The Neumann gap of a polyomino of 16 squares

· · A · · ·
· · B · · ·
· C D E · ·
F G H I J K
L M N · · ·
· · O P · ·

With ∂ψ/∂n = 0 on the boundary of these 16 unit squares, the continuum −∇² has λ₁ = 0. Bound λ₂. How good are the upper bounds from its area and moments?

Bounds are rounded outwards (lower ones down, upper ones up). Widths and ratios come from the printed bounds.

Let m be the mean of ψ on a square. Over adjacent pairs, Σ(m − m′)² ≤ ∫|∇ψ|², and the variance within the squares is at most ∫|∇ψ|²/π². Adding the variances between and within them gives 1/λ₂ ≤ 1/a + 1/π², where a is the gap of the squares' graph Laplacian.

Dropping CG, EI, LM and MN leaves a tree. Join every pair of squares by its path. By Cauchy–Schwarz, 16/a is at most the largest total length of the paths through one link.

link | smaller side | sizes | each side's summed distances to it | total length
DH | ABCDE | 5, 11 | 5, 20 | 5×11 + 11×5 + 5×20 = 210
GH | FGLM | 4, 12 | 4, 22 | 4×12 + 12×4 + 4×22 = 184
HI | IJK | 3, 13 | 3, 24 | 3×13 + 13×3 + 3×24 = 150
HN | NOP | 3, 13 | 3, 24 | 3×13 + 13×3 + 3×24 = 150
IJ | JK | 2, 14 | 1, 37 | 2×14 + 14×1 + 2×37 = 116
NO | OP | 2, 14 | 1, 37 | 2×14 + 14×1 + 2×37 = 116
FG | FL | 2, 14 | 1, 35 | 2×14 + 14×1 + 2×35 = 112
BD | AB | 2, 14 | 1, 33 | 2×14 + 14×1 + 2×33 = 108
JK | K | 1, 15 | 0, 51 | 15 + 51 = 66
OP | P | 1, 15 | 0, 51 | 15 + 51 = 66
FL | L | 1, 15 | 0, 49 | 15 + 49 = 64
AB | A | 1, 15 | 0, 47 | 15 + 47 = 62
GM | M | 1, 15 | 0, 37 | 15 + 37 = 52
CD | C | 1, 15 | 0, 35 | 15 + 35 = 50
DE | E | 1, 15 | 0, 35 | 15 + 35 = 50

So a ≥ 8/105 and λ₂ ≥ 0.0756. The full Laplacian has the diagonal (1, 2, 2, 4, 2, 2, 4, 4, 3, 2, 1, 2, 3, 3, 2, 1). With 0.216 taken off it, the pivots are 0.784, 0.508, 1.78, 1.26, 0.988, 1.78, 2.21, 0.875, −3.72, 2.05, 0.297, 1.12, 1.18, 1.99, 1.28, 0.0035. Only I's is negative, so a > 0.216 and λ₂ ≥ 0.211. From above, try a bilinear ψ with these corner values:

  ·   ·   9   9   ·   ·   ·
  ·   ·   8   8   ·   ·   ·
  ·  −1   3   6   7   ·   ·
 −8  −5  −1   4  11  21  24
 −9  −8  −6  −1  13  21  24
−10  −9 −11 −14 −18   ·   ·
  ·   · −15 −16 −17   ·   ·

Summed from A to P, ∫|∇ψ|² = (6 + 96 + 192 + 154 + 138 + 52 + 154 + 300 + 724 + 496 + 54 + 12 + 70 + 556 + 82 + 48)/6 = 1567/3, ∫ψ² = (2604 + 1452 + 132 + 400 + 1824 + 2050 + 976 + 186 + 1990 + 10048 + 18252 + 2922 + 2632 + 2566 + 7096 + 9528)/36 = 32329/18 and ∫ψ = 1/4. Without its mean, ψ gives λ₂ ≤ 0.291. On triangles of diameter h, Crouzeix–Raviart elements with Liu's correction, and conforming linear ones, give these lower and upper bounds:

h | edges | lower | upper | width/upper | time
1 | 109 | 0.231 | 0.296 | 22% | 6 ms
1/2 | 410 | 0.250 | 0.276 | 9.4% | 10 ms
1/4 | 1588 | 0.2579 | 0.2677 | 3.7% | 20 ms
1/8 | 6248 | 0.2608 | 0.2647 | 1.5% | 0.2 s (also bounding λ₃ to λ₆)

From the picture's lower left corner, the centroid is (41/16, 41/16), the variances of x and y are 1357/768 and 1357/768, and their covariance is 15/256. So x + y, less its mean, gives λ₂ ≤ 0.548, which is 2.1 times the table's 0.2647. The disc of equal area (Szegő–Weinberger) gives 1.8412²π/16 ≤ 0.666, or 2.5 times.